Proving the ground-state spin of the complete graph on 8 sites as a site energy varies

The eight sites have one orbital each, and the 28 bonds are 1–2–…–8, 1–3, 1–4, 1–5, 1–6, 1–7, 1–8, 2–4, 2–5, 2–6, 2–7, 2–8, 3–5, 3–6, 3–7, 3–8, 4–6, 4–7, 4–8, 5–7, 5–8 and 6–8. The Hamiltonian is H = −t Σ hᵢⱼ + U Σ nᵢ↑nᵢ↓, where hᵢⱼ = Σσ (c†ᵢσ cⱼσ + h.c.) hops along a bond. Here t = 1 and U = 4, so energies are in units of t.

Let H(λ) be this Hamiltonian with the energy of site 1 lowered by λ. E(S) is the finite model's lowest energy with eight electrons and total spin S. Which spin is lowest at each point of 0.5 ≤ λ ≤ 5?

Lower bounds are rounded down, intervals where the spin is proved are rounded inwards, and those that contain a crossing outwards. Percentages come from the printed intervals.

Values on a grid prove nothing in between, but each E is a minimum of functions linear in λ, and so is concave. It therefore lies above the chord through any two lower bounds, between their points, and below the straight line ⟨H(λ)⟩ of any one trial state, whose slope is that state's occupation of the shifted sites, with a minus sign. The lower bounds below come from verified Cholesky factorizations (the numbers of multiplets are 1764 for S = 0 and 2352 for S = 1; 20 s in all), and the lines from the lowest state at each point, rounded upwards.

λ | E(0) ≥ | line above E(0) | E(1) ≥ | line above E(1) | other spins ≥
0.5 | −5.8263 | −5.3147 − 1.0229λ | −5.7743 | −5.2396 − 1.0692λ | −5.6182
1.8 | −7.1859 | −5.266 − 1.0665λ | −7.1849 | −5.2018 − 1.1017λ | −7.0529
2 | −7.3999 | −5.2547 − 1.0725λ | −7.4058 | −5.1912 − 1.1072λ | −7.2777
3 | −8.4874 | −5.1785 − 1.1029λ | −8.5284 | −5.1107 − 1.1392λ | −8.4220
3.5 | −9.0843 | −2.2472 − 1.9534λ | −9.1027 | −5.0483 − 1.1583λ | −9.0089
3.55 | −9.1820 | −2.2428 − 1.9546λ | −9.1607 | −5.041 − 1.1604λ | −9.0682
4 | −10.0638 | −2.208 − 1.9639λ | −9.9979 | −2.1985 − 1.9498λ | −9.8576
5 | −12.0347 | −2.1515 − 1.9766λ | −11.9591 | −2.1091 − 1.9699λ | −11.7942

The lines above E(0) from λ = 0.5 and 1.8 meet at λ ≈ 1.117, at a height of −6.4573. The nearest rival chord, under E(1), is at −6.4438 there and clears both ends too, so S = 0 on that whole interval. Between λ = 3.55 and 3.5, the chord under E(1) minus the line −2.2428 − 1.9546λ above E(0) goes from 0.02093 to −0.0188, which gives S = 0 from 3.55 down to 3.524. Between λ = 2 and 1.8, the chord under E(0) minus the line −5.1912 − 1.1072λ above E(1) goes from 0.0057 to −0.00174, which gives S = 1 from 2 down to 1.847. The points were chosen one at a time, each near the middle of a long stretch that was still open. Using every interval's chords and the lines from its two ends, they decide this much:

point added | proved | share of the range left open
0.5 and 5 | S = 0 on (0.5, 0.64) and (4.88, 5) | 94%
2 | S = 0 on (0.5, 1.59) and (4.84, 5); S = 1 on (1.91, 2.01) | 70%
4 | S = 0 on (0.5, 1.59) and (3.91, 5); S = 1 on (1.91, 2.02) | 49%
3 | S = 0 on (0.5, 1.59) and (3.87, 5); S = 1 on (1.91, 3.09) | 24%
3.5 | S = 0 on (0.5, 1.59) and (3.62, 5); S = 1 on (1.91, 3.52) | 9.3%
1.8 | S = 0 on (0.5, 1.82) and (3.62, 5); S = 1 on (1.84, 3.52) | 2.7%
3.55 | S = 0 on (0.5, 1.821) and (3.524, 5); S = 1 on (1.833, 3.522) | 0.31%

The singlet and the triplet cross somewhere in 1.821 ≤ λ ≤ 1.833. At λ = 1.8 their lines' slopes are −1.0665 and −1.1017, so raising λ favours the triplet. The triplet and the singlet cross somewhere in 3.522 ≤ λ ≤ 3.524. At λ = 3.5 their lines' slopes are −1.1583 and −1.9534, so raising λ favours the singlet.